Combining N-representability conditions on a budget: 7 electrons in 6 orbitals of nitrogen difluoride with its F1–N and N–F3 bonds stretched to 2.55 Å

Nitrogen difluoride (F₂N, SMILES F[N]F, with its heavy atoms numbered from the left), with its F1–N and N–F3 bonds stretched from 1.33 to 2.55 Å. It lies in the yz plane. We keep 7 electrons in 6 localized ROHF/6-31G orbitals of the doublet, and freeze the other 18. Filled in the mean field: 1 = σ(F1–N), 2 = σ(N–F3), 3 = p(F1). Half filled: 4 = px(N). Empty: 5 = σ*(F1–N), 6 = σ*(N–F3).

H = Σ h_pq E_pq + ½ Σ (pq|rs)(E_pq E_rs − δ_qr E_ps), where E_pq = a_p†a_q + b_p†b_q, and a and b annihilate up and down electrons. Our bounds are for this finite model, defined by these rounded integrals, with h_pq = h_qp, (pq|rs) = (qp|rs) = (rs|pq) and all others zero. Repulsion integrals under 2 were replaced by their mean field. All energies are in millihartree.
h11 = −2951, h22 = −2163, h33 = −3189, h44 = −2614, h55 = −2859, h66 = −2313, h15 = −276, h16 = −13, h23 = −5, h25 = −9, h26 = −347, h36 = 16, h56 = 7
(11|11) = 523, (11|22) = 237, (11|33) = 566, (11|44) = 371, (11|55) = 495, (11|66) = 291, (22|22) = 523, (22|33) = 159, (22|44) = 371, (22|55) = 291, (22|66) = 495, (33|33) = 918, (33|44) = 202, (33|55) = 458, (33|66) = 175, (44|44) = 763, (44|55) = 500, (44|66) = 500, (55|55) = 536, (55|66) = 376, (66|66) = 536
(12|12) = 5, (13|13) = 26, (14|14) = 13, (15|15) = 262, (16|16) = 8, (24|24) = 13, (25|25) = 8, (26|26) = 262, (35|35) = 19, (45|45) = 24, (46|46) = 24, (56|56) = 16
(11|15) = 106, (11|16) = 4, (11|25) = 4, (11|26) = 95, (11|36) = −6, (22|15) = −95, (22|16) = −4, (22|25) = −4, (22|26) = −106, (22|36) = 5, (33|12) = 5, (33|15) = 289, (33|16) = 7, (33|23) = −4, (33|25) = 4, (33|26) = 33, (33|36) = −15, (33|56) = 5, (44|12) = −6, (44|15) = −212, (44|16) = −2, (44|23) = 4, (44|25) = 2, (44|26) = 212, (44|36) = 5, (44|56) = −7, (55|12) = −2, (55|15) = −16, (55|16) = 3, (55|25) = 3, (55|26) = 143, (55|36) = −3, (55|56) = −3, (66|12) = −2, (66|15) = −143, (66|16) = −3, (66|25) = −3, (66|26) = 16, (66|36) = 6, (66|56) = −3
(12|15) = 5, (12|16) = 6, (12|25) = −6, (12|26) = −5, (12|56) = −8, (13|35) = 22, (14|45) = −18, (15|16) = 4, (15|23) = −3, (15|26) = −78, (15|36) = −8, (15|56) = 6, (16|25) = −8, (16|56) = −11, (23|26) = 4, (24|46) = 18, (25|26) = 4, (25|56) = 11, (26|56) = −6

What is the best lower bound on the energy E of the lowest doublet that we can find, if the conditions that we add to P, Q and G may cost 2000 in all? The variational 2-RDM (two-electron reduced density matrix) lower bound, or bootstrap, is a semidefinite program. Its unknowns are the one- and two-body moments (expectation values), and it minimizes ⟨H⟩ under conditions that the true state meets. The moments that it finds, the minimizer, need not be those of any state. They can be taken real, and averaged over spin rotations and the changes of orbitals' signs that leave H unchanged. For an open shell, averaging over rotations makes the program smaller but the bound weaker. We start with the sum rules ⟨N⟩ = 7, ⟨E_pq N⟩ = 7⟨E_pq⟩ and ⟨S²⟩ = ¾, and with ⟨O†O⟩ ≥ 0 for every O that removes two electrons (the P condition), adds two (Q) or moves one (G).

For orbital 1, say, α1 = a1†a1, β1 = b1†b1, α1′ = 1 − α1, n1 = E11, m1 = 2 − n1, q1 = n1 − 1, S1 is its spin, and z1, s1 and d1 project on zero, single and double occupation. A configuration lists the number of electrons in each orbital. The upper bound comes from a trial state, here the lowest doublet eigenvector, at −12008.783. Its main configurations, with their weights rounded down, are 222100 24.5%, 112111 12.5%, 202102 12.1%, 022120 11.9%, 212101 11.1%, 122110 11.0%. Numbers are computed in floating point unless they are called proved. Proved bounds are rounded outwards. Unproved energies and gains can be off by 1 in their last digit, as we round them so that they add up. Working uses the printed numbers, an expectation value given without working uses the unrounded moments, and a 0 may be a small number rounded.

P, Q and G give −12015.536, which leaves a gap of 6.753. We show a few of the moments, rounded, in units of 10⁻⁴. We mostly pick ones that differ a lot from the trial state's, or that a test below depends on.
moment | meaning | trial state | minimizer
z1 | σ(F1–N) empty | 2290 | 3089
z2 | σ(N–F3) empty | 2305 | 3141
m2q4 | holes in σ(N–F3) times excess electrons in px(N) | 0 | −301
S1·S6 | spin correlation of σ(F1–N) and σ*(N–F3) | −649 | 88
S2·S4 | spin correlation of σ(N–F3) and px(N) | −1294 | −603
S2·S5 | spin correlation of σ(N–F3) and σ*(F1–N) | −651 | 82
E62² | a pair from σ(N–F3) to σ*(N–F3) | −6626 | −8860
Against the trial state, the minimizer changes the terms of H that move no electrons by +109.24. Among the others, it saves most on moving a pair from σ(N–F3) to σ*(N–F3) (−58.54), then a pair from σ(F1–N) to σ*(F1–N) (−56.56).

Erdahl's T1 condition is ⟨O†O + OO†⟩ ≥ 0 for any sum O of products of three annihilators. The three-body terms cancel. T2 is like T1, but for products of a creator followed by two annihilators. The negative eigenvalues of the whole T1 matrix, over spin orbitals, add up to −9507 in those units, with most weight on products of the orbitals 126 (16%), 125 (16%), 246 (14%) and 256 (13%). Those of T2 add up to −52686, led by 6†26 (5%), 2†26 (5%), 5†15 (4%) and 1†15 (4%).

To find the numbered tests, we scan thousands of simple inequalities at the minimizer, and pick a few that it breaks, favouring short ones with a large estimated gain.

(1) An odd number of electrons in px(N) leaves a net spin. With Y = q4 and T = 2 S1 + 2 S2 + S4, Y + 2Tz is odd, so its square is at least 1, and averaging over rotations gives 3Y² + 4T² ≥ 3.
⟨Y²⟩ = ⟨1 − s4⟩ = 10000 − 9979 = 21
⟨T²⟩ = ⟨3 s1 + 3 s2 + ¾ s4 + 8 S1·S2 + 4 S1·S4 + 4 S2·S4⟩ = 3(550) + 3(515) + ¾(9979) + 8(−33) + 4(−581) + 4(−603) ≈ 5679
⟨3Y² + 4T² − 3⟩ = 3(21) + 4(5679) − 30000 = −7221, which is impossible. The trial state gives 11502.

(2) This tests the amplitude for moving an electron from σ(N–F3) to σ*(N–F3) with the T1 operators u = a2b4a6 and v = a4a6b6, writing (u,v) for ⟨u†v + vu†⟩.
(u,u) = ⟨α2β4α6 + α2′β4′α6′⟩ = ⟨¼ m2 + ¼ n6 − ¼ m2q4 − ¼ m2n6 + ¼ q4n6 − ⅓ S2·S4 + ⅓ S2·S6 − ⅓ S4·S6⟩ = ¼(6797) + ¼(6808) − ¼(−301) − ¼(13032) + ¼(−309) − ⅓(−603) + ⅓(−97) − ⅓(153) ≈ 259
(v,v) = ⟨α4α6β6 + α4′α6′β6′⟩ = ⟨½ − ½ q4 − ½ n6 + d6 + ½ q4n6⟩ = 5000 − ½(−20) − ½(6808) + 3116 + ½(−309) = 4567.5
(u,v) = ⟨−a4†b6†b4a2⟩ = ⟨−⅙ E62 − ⅙ E62q4 − ⅓ E42E64⟩ = −⅙(451) − ⅙(50) − ⅓(−5333) ≈ 1694
For O = 2u − v, (O,O) = 4(259) + 4567.5 − 4(1694) = −1172.5, which is impossible. The trial state gives 833.

(3) This tests the amplitude for moving an electron from σ(N–F3) to σ*(N–F3) with the T1 operators u = a2b4a6, v = a2b2a4 and w = a4a6b6.
(u,u) = ⟨α2β4α6 + α2′β4′α6′⟩ = ⟨¼ m2 + ¼ n6 − ¼ m2q4 − ¼ m2n6 + ¼ q4n6 − ⅓ S2·S4 + ⅓ S2·S6 − ⅓ S4·S6⟩ = ¼(6797) + ¼(6808) − ¼(−301) − ¼(13032) + ¼(−309) − ⅓(−603) + ⅓(−97) − ⅓(153) ≈ 259
(v,v) = ⟨α2β2α4 + α2′β2′α4′⟩ = ⟨½ − ½ m2 + ½ q4 + z2 − ½ m2q4⟩ = 5000 − ½(6797) + ½(−20) + 3141 − ½(−301) = 4883
(w,w) = ⟨α4α6β6 + α4′α6′β6′⟩ = ⟨½ − ½ q4 − ½ n6 + d6 + ½ q4n6⟩ = 5000 − ½(−20) − ½(6808) + 3116 + ½(−309) = 4567.5
(u,v) = ⟨a6†b4†b2a4⟩ = ⟨⅙ E62 + ⅙ E62q4 + ⅓ E42E64⟩ = ⅙(451) + ⅙(50) + ⅓(−5333) ≈ −1694
(u,w) = ⟨−a4†b6†b4a2⟩ = ⟨−⅙ E62 − ⅙ E62q4 − ⅓ E42E64⟩ = −⅙(451) − ⅙(50) − ⅓(−5333) ≈ 1694
(v,w) = ⟨a6†b6†b2a2⟩ = ⟨½ E62²⟩ = ½(−8860) = −4430
For O = 4u + v − w, (O,O) = 16(259) + 4883 + 4567.5 + 8(−1694) − 8(1694) − 2(−4430) = −4649.5, which is impossible. The trial state gives 2872.

(4) An orbital that is empty or doubly occupied acts as a spin ½ (Anderson's pseudospin), which adding a pair flips. W = ¼[(n2 − 1)(n4 − 1) − (E24² + E42²)] is a product of the pseudospins of σ(N–F3) and px(N). It is ¼ or −¾ if neither is singly occupied, and otherwise 0. So W ≤ ¼(1 − s4).
⟨¼(1 − s4) − W⟩ = ⟨¼ − ¼ q4 − ¼ s4 + ¼ m2q4 + ½ E42²⟩ = 2500 − ¼(−20) − ¼(9979) + ¼(−301) + ½(−11) = −70.5, which is impossible. The trial state gives 0.

Braces limit O to some orbitals. Three sets in braces give the orbitals for each of O's three factors. Doublet or quartet limits O to that spin. We can ask that a few orbitals have a positive reduced density matrix, with only the electron numbers and spins that the other orbitals can complete. Its higher moments are new unknowns, shared with any other condition on those orbitals.
A condition's cost is its number of Lagrange multipliers: one for an equation or inequality, and r(r + 1)/2 for each spin block with r rows, which makes 2034 for P, Q and G. Its least eigenvalue is that of its matrix at the current minimizer, in the moments' units, with a row for each distinct product of operators. Its gain is the rise in the bound when we add it and solve again. A density matrix has a row for each allowed state. Higher moments are chosen to make the least eigenvalue as large as possible, even where kept conditions share them.
These are the candidates, each tried on its own. Some come from the tests. The others are of types drawn at random, with any orbitals picked from many choices for a large estimated gain, at this minimizer or at the one with another candidate added.
condition | cost | least eigenvalue | gain
(a) density matrix of {2,4} | 15 | −36 | 0.061
(b) density matrix of {1,2,4} | 104 | −18 | 0.274
(c) density matrix of {2,4,6} | 104 | −61 | 1.028
(d) density matrix of {1,4,5} | 104 | −61 | 1.006
(e) T1 on {2,4,6}{1,2,5,6}{1,2,5,6} | 650 | −748 | 4.341
(f) T2 on {1,2,3,5}†{2,4,6}{2,4,6} | 744 | −676 | 1.957
(g) density matrix of {1,2,5,6} | 846 | −28 | 4.211
(h) quartet T2 on {1,2,4,5,6} | 1275 | −735 | 1.694

Do the gains add? We try some pairs.
conditions | cost | sum of their gains | gain together
(a) and (c) | 119 | 1.089 | 1.028
(a) and (g) | 861 | 4.272 | 4.675
(a) and (h) | 1290 | 1.755 | 1.764
(b) and (g) | 950 | 4.485 | 4.705
(c) and (d) | 208 | 2.034 | 2.079
(c) and (f) | 848 | 2.985 | 2.415
(d) and (e) | 754 | 5.347 | 4.365
(d) and (f) | 848 | 2.963 | 3.058
(d) and (h) | 1379 | 2.700 | 2.292
(e) and (g) | 1496 | 8.552 | 5.594
(f) and (g) | 1590 | 6.168 | 4.861
(g) and (h) | 2121 | 5.905 | 4.618
Of these pairs, (e) and (g) overlap most, by 2.958. (a) and (g) help each other most, by 0.403.

These are all the combinations that fit the budget and leave no room for another candidate.
conditions | cost | sum of their gains | gain together
(a), (b), (c), (d), (e) and (f) | 1721 | 8.667 | 4.752
(a), (b), (c), (d), (e) and (g) | 1823 | 10.921 | 6.230
(a), (b), (c), (d), (f) and (g) | 1917 | 8.537 | 6.238
(a), (b), (c), (d) and (h) | 1602 | 4.063 | 2.870
(a), (e) and (h) | 1940 | 6.096 | 4.612
We keep (a), (b), (c), (d), (f) and (g). Adding up the separate gains would have chosen (a), (b), (c), (d), (e) and (g), and lost 0.008.

The gap is now 0.515. What is still wrong with the minimizer?
moment | meaning | trial state | minimizer
m3 | holes in p(F1) | 27 | 313
m3n5 | holes in p(F1) times electrons in σ*(F1–N) | 35 | 409
S3·S4 | spin correlation of p(F1) and px(N) | −10 | 60
E51 | an electron from σ(F1–N) to σ*(F1–N) | −394 | −259
E62E23 | electrons from σ(N–F3) to σ*(N–F3) and from p(F1) to σ(N–F3) | −30 | −371
Against the trial state, the minimizer changes the terms of H that move no electrons by +9.45. Among the others, it saves most on moving an electron from σ(F1–N) to σ*(F1–N) (−10.40).

The negative eigenvalues of T1 add up to −801, led by 246 (11%), 126 (6%), 266 (6%) and 145 (6%). Those of T2 add up to −4884, led by 1†15 (7%), 1†14 (5%), 5†15 (5%) and 5†45 (4%).

(5) While p(F1) holds one electron, the other orbitals have spin 0 or 1, to make ½ in all. Then S3·S = ½(S² + S3² − (S − S3)²) is ¾ or −¼. So S3·S ≤ ¾ s3.
⟨S3·S⟩ = ⟨¾ s3 + S1·S3 + S2·S3 + S3·S4 + S3·S5 + S3·S6⟩ = ¾(311) + 7 + 8 + 60 + 21 + (−21) ≈ 308
⟨¾ s3 − S3·S⟩ = ¾(311) − 308 ≈ −75, which is impossible. The trial state gives 25.7.

(6) This tests the amplitude for moving an electron from p(F1) to σ*(N–F3) with the T1 operators u = a2a6b6, v = a2b3a6 and w = b2a3a6.
(u,u) = ⟨α2α6β6 + α2′α6′β6′⟩ = ⟨½ m2 + d6 − ½ m2n6⟩ = 7
(v,v) = ⟨α2β3α6 + α2′β3′α6′⟩ = ⟨½ n6 + ¼ m2m3 − ¼ m2n6 − ¼ m3n6 − ⅓ S2·S3 + ⅓ S2·S6 − ⅓ S3·S6⟩ = 932
(w,w) = ⟨β2α3α6 + β2′α3′α6′⟩ = ⟨½ n6 + ¼ m2m3 − ¼ m2n6 − ¼ m3n6 − ⅓ S2·S3 − ⅓ S2·S6 + ⅓ S3·S6⟩ = 554
(u,v) = ⟨b6†b3α2′ − b6†b3α6⟩ = ⟨−½ E63n6 + ⅓ E63m2 − ⅙ E62E23⟩ = 120
(u,w) = ⟨a2†b6†b2a3⟩ = ⟨−⅙ E63m2 + ⅓ E62E23⟩ = −82
(v,w) = ⟨−a2†b3†b2a3⟩ = ⟨⅔ S2·S3⟩ = 5
For O = 10u − v + w, (O,O) = 100(7) + 932 + 554 − 20(120) + 20(−82) − 2(5) = −1864, which is impossible. The trial state gives 1674.

T2′ extends T2 by letting each of its two squares add its own single annihilators, on any of the same orbitals, to O.
Leaving out each addition in turn would lose 0.000, 0.001, 0.647, 0.611, 0.010 and 2.341. So the density matrix of {2,4} could now be dropped. For comparison, P, Q and G would leave 1.664 with all of T1 at a cost of 2695, or 0.369 with all of T2′ at a cost of 30201.

For the member of the multiplet with Sz = S, which S₊ annihilates, instead of the average over rotations, P, Q and G alone would cost 5772 and leave an energy gap of 4.307.

For the conditions that we kept, the Lagrange multipliers write H as a constant plus terms with nonnegative expectation values (a sum-of-squares certificate, too long to print). Rounding them and the trial state, checking in exact arithmetic and rounding the result outwards proves −12009.298 ≤ E ≤ −12008.783.
Evaluating the certificate in the trial state shows where the remaining gap is, rounded so as to add up: 0.034 in P, 0.050 in Q, 0.237 in G, 0.014 in the density matrix of {1,2,4}, 0.019 in the density matrix of {2,4,6}, 0.005 in the density matrix of {1,4,5}, 0.022 in T2 on {1,2,3,5}†{2,4,6}{2,4,6} and 0.134 in the density matrix of {1,2,5,6}. The other condition has under 0.001.